Moment hierarchy for the spin-1/2 Heisenberg model on the line graph of the kagome lattice, J = (1, −0.4, 0.2)

Spins 1/2 sit on the infinite line graph of the kagome lattice (a site on each of its bonds, with two sites joined if those bonds meet). Its 2D cell has six sites (A1 to A6), and A2(0,1) is A2 shifted by (0,1) cells. Each cell's 18 bonds form three symmetry classes:
class 1, J₁ = 1: A1–A3, A1–A5, A2–A4, A2–A6, A3–A5, A4–A6 (making triangles)
class 2, J₂ = −0.4: A1–A2, A1–A2(0,1), A3–A4, A3–A4(1,0), A5–A6(1,0), A5–A6(0,1) (making chains)
class 3, J₃ = 0.2: A1–A4, A1–A6(0,1), A2–A3, A2–A5(0,−1), A3–A6(1,0), A4–A5(−1,0) (making hexagons)
H = Σ J Sᵢ·Sⱼ counts each bond once, with ħ = 1. Bound the ground-state energy per site, e.

Bounds and proved ranges are rounded outwards (lower ends down, upper ends up), and a tiny safety margin can shift even round values. Gaps and percentages come from the printed numbers.

Let c₁, c₂, c₃ be the means of ⟨S·S⟩ over each class. Then e = c₁ − 0.4 c₂ + 0.2 c₃. Adding angular momenta shows −c₂ ≥ −1/4 on a bond, 2c₃ ≥ −1 on a two-arm star (A1, A4, A6(0,1)) and 3c₁ ≥ −3/4 on a triangle (A1, A3, A5). Multiplying by 0.4, 0.1 and 1/3 and summing gives e ≥ −0.4500.

Any state bounds e from above. These repeat a unit along the given cell vectors, perhaps with commuting or disjoint gates on top, so that interval arithmetic can evaluate them on the infinite lattice.
optimized unit | repeated by | e ≤
six unentangled spins | (1,0) (0,1) | −0.25 + 10⁻⁶
six spins with 18 commuting gates exp(−iθSᶻSᶻ), one a bond, in local axes | (1,0) (0,1) | −0.3316
one 12-site cluster | (1,0) (1,−2) | −0.3340
one 12-site cluster joined by three 4-site gates | (1,0) (1,−2) | −0.3394

The matrix ⟨P†Q⟩ over any list of operators is positive semidefinite in every state. A ground state averaged over symmetries keeps its energy, so entries can be equated under translations and 12 point operations, and many vanish or coincide by spin symmetries and time reversal. Optimizing over the remaining entries, or moments, is a semidefinite program, whose dual certificate is verified in interval arithmetic. The list is centred on A1, with 1 included, and reach is the sum of an operator's sites' distances from the centre, in bonds. For example, with A1, A3, A2 as sites 0 to 2, the matrix's real part, summed over components, includes
P \ Q | S₀ | S₁ | S₂ | iS₀×S₁ | iS₀×S₂
S₀ | 3/4 | c₁ | c₂ | −c₁ | −c₂
S₁ | c₁ | 3/4 | c₃ | c₁ | 0
S₂ | c₂ | c₃ | 3/4 | 0 | c₂
iS₀×S₁ | −c₁ | c₁ | 0 | 3/8 − (1/2)c₁ | (1/2)c₃
iS₀×S₂ | −c₂ | 0 | c₂ | (1/2)c₃ | 3/8 − (1/2)c₂

rung | operators added (how many) | moments | e ≥ | relative gap to −0.3394 | uncertified c₁, c₂, c₃ | seconds
1 | Sᵢ to reach 1 (7) | 7 | −0.7501 | 121% | −0.38, 0.75, −0.38 | <0.1
2 | Sᵢ to reach 3 (43) | 55 | −0.7501 | 121% | −0.38, 0.75, −0.38 | <0.1
3 | Sᵢ·Sⱼ on bonds to reach 5 (72) | 290 | −0.4103 | 21% | −0.25, 0.24, −0.32 | 0.1
4 | Sᵢ×Sⱼ on bonds to reach 4 (42) | 541 | −0.3870 | 14% | −0.25, 0.22, −0.25 | 0.2
5 | rank-2 SᵢSⱼ on bonds to reach 4 (42) | 541 | −0.3864 | 14% | −0.25, 0.21, −0.26 | 0.3
6 | products of spins two steps apart to reach 2 (60) | 1068 | −0.3757 | 11% | −0.24, 0.20, −0.26 | 0.6
7 | three-spin products to reach 2 (60) | 1340 | −0.3677 | 8.3% | −0.24, 0.20, −0.23 | 1
8 | Sᵢ×Sⱼ on bonds to reach 7 (153); rank-2 SᵢSⱼ on bonds to reach 5 (72); products of spins two steps apart to reach 3 (138); three-spin products to reach 3 (148) | 4345 | −0.3617 | 6.6% | −0.24, 0.20, −0.22 | 41
Rank 2 is the symmetric traceless part of the tensor product, and pairs two steps apart get all three products. Three-spin products live on connected triples, as Sᵢ(Sⱼ·Sₖ) and Sᵢ·(Sⱼ×Sₖ). The levels of a bond require −c₂ ≥ −0.25, but rungs 1 and 2 have −0.75 and −0.75. Rung 3 has −0.24.

Starting from rung 7's −0.3677, each group of operators is either dropped or extended by one shell, and the extensions' gains were used to choose rung 8:
operators | e ≥ if dropped | next reach (how many) | moments | e ≥ if extended
Sᵢ | −0.3703 | 4 (75) | 1892 | −0.3674
Sᵢ·Sⱼ on bonds | −0.3682 | 6 (105) | 1555 | −0.3676
Sᵢ×Sⱼ on bonds | −0.3705 | 5 (72) | 1792 | −0.3664
rank-2 SᵢSⱼ on bonds | −0.3677 | 5 (72) | 1792 | −0.3677
products of spins two steps apart | −0.3701 | 3 (138) | 2134 | −0.3660
three-spin products | −0.3757 | 3 (148) | 1905 | −0.3649
Dropping three-spin products costs most, 0.008 or 28% of that rung's gap. Of the extensions that were run, that of three-spin products gains most, 0.0028 or 9.9% of that rung's gap. Adding Sᵢ·Sⱼ on bonds gained 0.3398 at first, but only 0.0005 of that is lost by dropping them now.

Rung 8 raises the −0.4500 worked out above to −0.3617, with a separate certificate that isn't printed. So −0.3617 ≤ e ≤ −0.3394, which is 0.0894 to 0.1117 below the unentangled state's −0.25. Diagonalizing 18 sites with periods (1,1) (1,−2) gives an uncertified −0.3548. Minimizing and maximizing a mean under rung 7 and e ≤ −0.3394 bounds it too.
symmetry-averaged mean | rung 8, uncertified | best trial state | proved range
c₁ | −0.239 | −0.234 | −0.251 to −0.194
c₂ | 0.196 | 0.188 | 0.084 to 0.243
c₃ | −0.219 | −0.152 | −0.384 to −0.087
S·S on A1–A6 (2 steps) | −0.070 | not run | −0.183 to 0.114
S·S on A1–A5(−1,0) (2 steps) | 0.002 | not run | −0.236 to 0.236
S·S on A1–A2(1,0) (3 steps) | 0.076 | not run | ≥ −0.370
S·S on A1–A2(−1,1) (3 steps) | 0.063 | not run | not run
S·S on A1–A5(1,0) (4 steps) | −0.014 | not run | not run

At other values of J₃, rung 7 and a state with commuting gates, its repeating unit and angles chosen afresh for each row, give these bounds, beside the rung's uncertified means:
J₃ | e ≥ | e ≤ | relative gap | c₁ | c₂ | c₃ | S·S on A1–A6
−0.4 | −0.3084 | −0.2857 | 7.9% | −0.24 | 0.08 | 0.08 | −0.08
−0.2 | −0.3058 | −0.2901 | 5.4% | −0.24 | 0.17 | −0.04 | −0.11
0 | −0.3284 | −0.3086 | 6.4% | −0.25 | 0.21 | −0.16 | −0.12
0.4 | −0.4248 | −0.3590 | 18% | −0.23 | 0.16 | −0.33 | 0.03
0.6 | −0.4945 | −0.4257 | 16% | −0.22 | 0.15 | −0.36 | 0.06
1 | −0.6486 | −0.5601 | 16% | −0.19 | 0.14 | −0.40 | 0.09